Proving Temple's hypothesis for ¹Σg⁺, ³Σu⁺ and ¹Σu⁺ in Li₄¹⁰⁺ (line with spacings R, 2R/3 and R, R = 0.8 bohr)

Two electrons move in the continuum around fixed nuclei: Li(1), Li(2), Li(3) and Li(4) lie on a line in that order, with spacings R, 2R/3 and R, where R = 0.8. In atomic units Ĥ = h₁ + h₂ + 1/r₁₂, with h = −∇²/2 − 3/r_Li(1) − 3/r_Li(2) − 3/r_Li(3) − 3/r_Li(4). Energies omit the nuclear repulsion, 9/0.5333 + 2·9/0.8 + 2·9/1.3333 + 9/2.1333 ≈ 57.1. The point group is D∞h, of whose rotations about the z axis only multiples of 45° are used to sort the states. In each of the sectors ¹Σg⁺ (totally symmetric), ³Σu⁺ (transforming like z) and ¹Σu⁺, the levels are E₀ ≤ E₁ ≤ …, with each multiplet counted once. How much repulsion must a bound on E₁ keep for Temple's inequality to bound E₀?

Bounds are rounded outwards (lower ones and ρ down, upper ones up). Gaps and widths come from the printed numbers, and the gaps are rounded up.

For a normalized ψ of K symmetrized correlated Gaussians, λ = ⟨Ĥ⟩ is an upper bound and r = (Ĥ − λ)ψ is the residual. If λ < ρ ≤ E₁, then (Ĥ − E₀)(Ĥ − ρ) ≥ 0, which gives Temple's E₀ ≥ λ − ‖r‖²/(ρ − λ). Even with half its kinetic energy, h is certified to stay above −24. So with T the electrons' kinetic energy and any s > 0, Ĥ + c ≥ (T + s)/2 for c = 48 + s/2. Dividing the product by Ĥ + c discounts the residual's short wavelengths, and gives the weighted bound E₀ ≥ λ − μ(ρ + c)/(ρ − λ) for a certified μ ≥ 2⟨r|(T + s)⁻¹|r⟩. Both norms are rounded up far enough to cover the rounding of λ.

The states of h below −5 are counted by the eigenvalues above 1 of its Birman–Schwinger kernel. Expanding that in 1540 Sturmians, with a bound on the rest, shows that eigenvalue number 16 is at most 0.959, so there are only 15: 4×σg + 3×σu + 2×πu + πg + δg. Gaussian orbitals |i⟩ approximate those, and 2×πu + 2×σu + πg + 2×σg + δg more, marked °, allow for correlation. Bounds on their residuals prove h ≥ Σ eᵢ|i⟩⟨i| − 5(1 − P), where P projects on all 27. These are the main ones used below, with their radius about the centre of charge, their mean inverse distance from each kind of centre (which shows where they sit) and their e:

orbital | √⟨r²⟩ | ⟨1/r_Li(1)⟩ | ⟨1/r_Li(2)⟩ | e
1σg | 0.491 | 1.01 | 2.84 | −16.816
1σu | 0.870 | 1.51 | 1.72 | −13.082
2σg | 1.09 | 1.87 | 1.21 | −11.214
2σu | 1.1 | 1.52 | 1.76 | −8.837
4σg | 1.9 | 0.79 | 0.78 | −5.246
4σu° | 1.1 | 1.17 | 2.29 | −3.722
5σg° | 1.1 | 0.84 | 2.02 | −3.344
6σg° | 1.2 | 1.58 | 1.55 | −2.636
5σu° | 1.4 | 2.26 | 1.16 | −0.793

Without repulsion a configuration has its bare energy, the sum of its e. A state with an electron outside P is only known to lie above −16.816 − 5 = −21.816, a ceiling on every bound from these orbitals. Bazley's projection restores part of the repulsion: by Cauchy–Schwarz, 1/r₁₂ is at least the operator that is (Q r₁₂ Q)⁻¹ on a set Q of configurations and 0 elsewhere, so that replacement lowers every level. A bound is set either by an eigenvalue of the matrix inside Q or by something left outside. Q starts from the lowest two configurations. Each later step adds the lowest one outside if that holds the bound down, and otherwise the one that gains most at that step. The first few give a certificate: with their bare energies D on a diagonal and a rounded matrix M ≥ Q r₁₂ Q, completing squares in D + M⁻¹ − x leaves as many negative ones as there are eigenvalues below x. That is done with the exact M⁻¹ and shown rounded, without terms under 0.0005, and rounding M and x can leave it a little below the table's row for the same configurations. The conclusions use each table's last row, and not these short certificates. Each table also shows how far below λ the two bounds on E₀ fall with that ρ, rounded up.

¹Σg⁺ has 6·7/2 (σg⊗σg) + 5·6/2 (σu⊗σu) + 4·5/2 (πu⊗πu) + 2·3/2 (πg⊗πg) + 2·3/2 (δg⊗δg) = 52 configurations. With K = 256 (82 s), λ = −31.6143770, ‖r‖² = 0.579, s = 10, c = 53 and μ = 4.98×10⁻⁶.

added to Q | its bare energy | ρ set by | ρ | ρ − λ | Temple gap | weighted gap
nothing |  | 1σg 2σg | −28.030 | 3.5843770 | 0.162 | 0.0000347
(1σg)² | −16.816 − 16.816 = −33.632 | 1σg 2σg | −28.030 | 3.5843770 | 0.162 | 0.0000347
1σg 2σg | −16.816 − 11.214 = −28.030 | Q's matrix | −27.061 | 4.5533770 | 0.128 | 0.0000284
1σg 4σg | −16.816 − 5.246 = −22.062 | Q's matrix | −27.033 | 4.5813770 | 0.127 | 0.0000283
1σg 6σg° | −16.816 − 2.636 = −19.452 | Q's matrix | −27.001 | 4.6133770 | 0.126 | 0.0000281
(1σu)² | −13.082 − 13.082 = −26.164 | Q's matrix | −26.973 | 4.6413770 | 0.125 | 0.0000280
1σu 2σu | −13.082 − 8.837 = −21.919 | Q's matrix | −26.963 | 4.6513770 | 0.125 | 0.0000279
all 52 |  | Q's matrix | −26.909 | 4.7053770 | 0.124 | 0.0000277

Dropping the repulsion already gives ρ > λ. For the first three, with x = −27.035:

rows of M | rows of M⁻¹, to four decimals | diagonal of D + M⁻¹ − x
0.627  −0.177  −0.045 | 1.6814  0.2867  0.0781 | −4.9156
−0.177  1.099  −0.224 | 0.2867  0.9826  0.1301 | −0.0124
−0.045  −0.224  1.791 | 0.0781  0.1301  0.5766 | 5.5496

The quadratic form is about 5.550(v₃ + 0.014v₁ + 0.023v₂)² − 4.917(v₁ − 0.058v₂)² + 0.0011v₂². Outside Q nothing is below (1σu)² at −26.164, so E₁ ≥ −27.035, against the table's −27.033.

³Σu⁺ has 6·5 (σg⊗σu) + 4·2 (πu⊗πg) = 38 configurations. With K = 256 (85 s), λ = −28.8073444, ‖r‖² = 0.683, s = 10, c = 53 and μ = 9.81×10⁻⁶.

added to Q | its bare energy | ρ set by | ρ | ρ − λ | Temple gap | weighted gap
nothing |  | 1σg 2σu | −25.653 | 3.1543444 | 0.217 | 0.0000851
1σg 1σu | −16.816 − 13.082 = −29.898 | 1σg 2σu | −25.653 | 3.1543444 | 0.217 | 0.0000851
1σg 2σu | −16.816 − 8.837 = −25.653 | Q's matrix | −24.675 | 4.1323444 | 0.166 | 0.0000673
1σg 4σu° | −16.816 − 3.722 = −20.538 | Q's matrix | −24.616 | 4.1913444 | 0.163 | 0.0000665
1σu 6σg° | −13.082 − 2.636 = −15.718 | Q's matrix | −24.603 | 4.2043444 | 0.163 | 0.0000663
1σu 4σg | −13.082 − 5.246 = −18.328 | Q's matrix | −24.595 | 4.2123444 | 0.163 | 0.0000662
2σu 6σg° | −8.837 − 2.636 = −11.473 | Q's matrix | −24.592 | 4.2153444 | 0.163 | 0.0000662
all 38 |  | Q's matrix | −24.566 | 4.2413444 | 0.162 | 0.0000658

Dropping the repulsion already gives ρ > λ. For the first three, with x = −24.617:

rows of M | rows of M⁻¹, to four decimals | diagonal of D + M⁻¹ − x
1.049  −0.208  −0.005 | 0.9947  0.2077  0.0574 | −4.2863
−0.208  1.074  −0.281 | 0.2077  1.0409  0.2661 | 0.0049
−0.005  −0.281  1.103 | 0.0574  0.2661  0.9747 | 5.0537

The quadratic form is about 5.054(v₃ + 0.011v₁ + 0.053v₂)² − 4.287(v₁ − 0.048v₂)² + 0.0007v₂². Outside Q nothing is below 1σu 2σg at −24.296, so E₁ ≥ −24.617, against the table's −24.616.

¹Σu⁺ has 6·5 (σg⊗σu) + 4·2 (πu⊗πg) = 38 configurations. With K = 256 (71 s), λ = −28.2960592, ‖r‖² = 0.883, s = 10, c = 53 and μ = 1.27×10⁻⁵.

added to Q | its bare energy | ρ set by | ρ | ρ − λ | Temple gap | weighted gap
nothing |  | 1σg 2σu | −25.653 | 2.6430592 | 0.335 | 0.0001315
1σg 1σu | −16.816 − 13.082 = −29.898 | 1σg 2σu | −25.653 | 2.6430592 | 0.335 | 0.0001315
1σg 2σu | −16.816 − 8.837 = −25.653 | Q's matrix | −24.498 | 3.7980592 | 0.233 | 0.0000954
1σg 4σu° | −16.816 − 3.722 = −20.538 | Q's matrix | −24.385 | 3.9110592 | 0.226 | 0.0000930
2σg 2σu | −11.214 − 8.837 = −20.051 | Q's matrix | −24.367 | 3.9290592 | 0.225 | 0.0000926
1σg 5σu° | −16.816 − 0.793 = −17.609 | Q's matrix | −24.355 | 3.9410592 | 0.225 | 0.0000924
1σu 5σg° | −13.082 − 3.344 = −16.426 | Q's matrix | −24.346 | 3.9500592 | 0.224 | 0.0000922
all 38 |  | Q's matrix | −24.273 | 4.0230592 | 0.220 | 0.0000907

Dropping the repulsion already gives ρ > λ. For the first three, with x = −24.388:

rows of M | rows of M⁻¹, to four decimals | diagonal of D + M⁻¹ − x
0.782  −0.303  −0.035 | 1.4790  0.4953  0.1869 | −4.0310
−0.303  1.020  −0.305 | 0.4953  1.2362  0.3635 | −0.0288
−0.035  −0.305  1.085 | 0.1869  0.3635  1.0299 | 4.8799

The quadratic form is about 4.880(v₃ + 0.038v₁ + 0.074v₂)² − 4.038(v₁ − 0.119v₂)² + 0.0015v₂². Outside Q nothing is below 1σu 2σg at −24.296, so E₁ ≥ −24.388, against the table's −24.385.

Below, E₀ is enclosed by λ and the smallest gap. Separate Ritz calculations bound E₁ from above. The width of E₀'s enclosure is given relative to the ionization energy (the ion's ground energy, from a separate trial function, less this level's upper bound: −16.813 + 31.614 = 14.801 for ¹Σg⁺, −16.813 + 28.807 = 11.994 for ³Σu⁺, −16.813 + 28.296 = 11.483 for ¹Σu⁺).

sector | leading configurations of E₀ → E₁ (uncertified) | E₀ | width | E₁ | E₁ − E₀
¹Σg⁺ | (1σg)² (98%) → 1σg 2σg (96%) | [−31.6144047, −31.6143770] | 0.00019% | [−26.909, −26.821] | [4.705, 4.794]
³Σu⁺ | 1σg 1σu (over 99%) → 1σg 2σu (99%) | [−28.8074102, −28.8073444] | 0.00055% | [−24.566, −24.512] | [4.241, 4.296]
¹Σu⁺ | 1σg 1σu (97%) → 1σg 2σu (92%) | [−28.2961499, −28.2960592] | 0.00079% | [−24.273, −24.094] | [4.023, 4.203]

The second Ritz value of ψ's Gaussians, −26.819 in ¹Σg⁺, is above E₁ and would be a false ρ. The lowest triplet is ³Σu⁺, as the same methods give ³Σg⁺ ≥ −27.077, ³Πu ≥ −24.639, ³Πg ≥ −22.740 and at least −21.816 in every other sector.